Is there a gap in a qubit chain with the moves 001 ↔ 100 and 011 ↔ 101?

Each site of an infinite chain has the states |0⟩, |1⟩, and H = Σhᵢ, where hᵢ acts on 3 consecutive sites as P₁ + P₂ + P₃, with orthogonal projectors on
P₁: 2|001⟩ − 3|100⟩
P₂: |011⟩ − |101⟩
P₃: the span of |010⟩, |110⟩, |111⟩
Bound Δ, the infimum of the positive spectrum over all finite defects and domain walls between zero-energy states.

All bounds are rounded outwards (lower ones down, upper ones up). The percentage width comes from the printed bounds, as does the percentage after “at least”, which is rounded down.

The moves conserve the count N(1). Up to period 3, the repeating pattern on which no term acts is 0.

Upper bounds. H maps a finite defect in such patterns only to other shapes and positions of it, and any positive level among these is at least Δ (z is the Bloch phase per step, tried at ±1). A search of hundreds of defects for low levels gave this example:
- …000 1 000… only hops, in steps of 2. On it 13H = 26 − 6z − 6z⁻¹. At z = 1 this is 14/13.

On 4 sites, h₁+h₂ splits the strings on which it acts into connected classes:
0001 0100: [[4,−6], [−6,22]]/13, characteristic polynomial 13x² − 26x + 4, eigenvalues (13 − 3√13)/13, (13 + 3√13)/13
0010 1000: [[17,−6], [−6,9]]/13, characteristic polynomial 13x² − 26x + 9, eigenvalues (13 − 2√13)/13, (13 + 2√13)/13
0011 0101 1001 1100: [[21,−13,−12,0], [−13,39,0,0], [−12,0,26,−12], [0,0,−12,44]]/26, characteristic polynomial (x − 1)(x − 2)(338x² − 676x + 149), eigenvalues (26 − 3√42)/26, 1, (26 + 3√42)/26, 2
0110 1010: [[3,−1], [−1,3]]/2, eigenvalues 1, 2
0111 1011 1101: [[3,−1,0], [−1,2,−1], [0,−1,3]]/2, eigenvalues 1/2, 3/2, 2
1110 (and 1 more with this spectrum): 2

On 5 sites, h₁+h₂+h₃ has these lowest classes:
00001 00100 10000: [[4,−6,0], [−6,26,−6], [0,−6,9]]/13, characteristic polynomial 169x³ − 507x² + 302x − 36, eigenvalues 0.160, 0.593, 2.25
00010 01000: [[17,−6], [−6,22]]/13, eigenvalues 1, 2
00011 00101 01001 01100 10001 10100: [[21,−13,−12,0,0,0], [−13,47,0,0,−12,0], [−12,0,52,−12,0,0], [0,0,−12,57,0,−13], [0,−12,0,0,26,−12], [0,0,0,−13,−12,57]]/26, eigenvalues 0.394, 0.772, 1.51, 2.17, …
00110 01010 10010 11000: [[47,−13,−12,0], [−13,65,0,0], [−12,0,52,−12], [0,0,−12,44]]/26, characteristic polynomial 338x⁴ − 2704x³ + 7819x² − 9644x + 4272, eigenvalues 1.15, 1.62, 2.38, 2.85
00111 01011 01101 10011 10101 11001 11100: [[47,−13,0,−12,0,0,0], [−13,52,−13,0,0,0,0], [0,−13,52,0,−13,0,0], [−12,0,0,39,−13,−12,0], [0,0,−13,−13,52,0,0], [0,0,0,−12,0,52,−12], [0,0,0,0,0,−12,70]]/26, eigenvalues 0.749, 1.37, 1.62, 1.91, …
01110 10110 11010: [[5,−1,0], [−1,4,−1], [0,−1,5]]/2, eigenvalues 3/2, 5/2, 3
01111 10111 11011 11101: [[5,−1,0,0], [−1,4,−1,0], [0,−1,4,−1], [0,0,−1,5]]/2, characteristic polynomial (x − 2)(x − 3)(2x² − 8x + 7), eigenvalues (4 − √2)/2, 2, (4 + √2)/2, 3

A short certificate, checked exactly, is M = 0.82{h₁,h₂} + 0.18{h₂,h₃} + {h₁,h₃} + ΣᵢΣ_P aᵢ(P) Pᵢ ≥ 0, where h = ΣP:
projector | a₁, a₂, a₃ | 1 − Σa
P₁ | 0.8, −0.85, 0.32 | 0.73
P₂ | −1.5, 0.2, 1.57 | 0.73
P₃ | −0.49, 0.52, 0.24 | 0.73
The anticommutators have total weight 1 at each distance up to 2, as in H², and farther terms commute and have products ≥ 0. So the translates of M add up to at most H² − 0.73H, and Δ ≥ 0.73.

Lower bounds. Let εₘ be the least nonzero level of m consecutive terms with open ends. Terms more than 2 apart commute, so their products are ≥ 0, and ‖h‖ ≤ 1. Squaring the block and adding its translates, as Knabe did, then gives Δ ≥ (mεₘ − 2²)/(m − 2), which no length below makes positive. More flexibly, a semidefinite program makes Σᵢⱼhᵢhⱼ/(m − |i − j|) − γΣhᵢ/m + Y⊗1 − 1⊗Y ≥ 0 on the block, where Y acts on the excited states of m − 1 terms, within each class of strings that they connect. Over all translates Y cancels and only distant products are missing, so H² ≥ γH and Δ ≥ γ.
m | largest matrix | εₘ ≥ | in the class of | unknowns in Y | γ | seconds
3 | 7 | 0.1597 | 00001 | 27 | 1.07692 | 0.05
4 | 13 | 0.1807 | 000001 | – | not run | <0.01
5 | 24 | 0.1800 | 0000001 | – | not run | 0.02
6 | 46 | 0.1817 | 00000001 | – | not run | 0.02
7 | 86 | 0.1816 | 000000001 | – | not run | 0.04
8 | 166 | 0.1818 | 0000000001 | – | not run | 0.1
9 | 314 | 0.1818 | 00000000001 | – | not run | 0.5

What mattered at m = 3. Each version of that inequality is limited by a worst block state (uncertified), whose products at distance 0, 1, … add up to about the best γ, in units of its energy. With Y = 0 it has 27, 13, 60% of its energy on successive terms, whereas Y forces equal shares.
version | % of its energy in the leading parts of h | products by distance | γ
Y = 0 | P₁: 87, P₃: 13 | 1.000, −0.387, −1.113 | none
full | P₃: 93, P₁: 7 | 1.000, 0.143, −0.066 | 1.07692

So 1.07692 ≤ Δ ≤ 14/13, a width of under 0.001% of the upper bound. The level ε₉ ≤ 0.1819, with ≈0, ≈0, ≈0, <1, <1, 3, 4, 38, 55% of its energy on successive terms, lies at least 83% below Δ: the ends put it inside the bulk gap.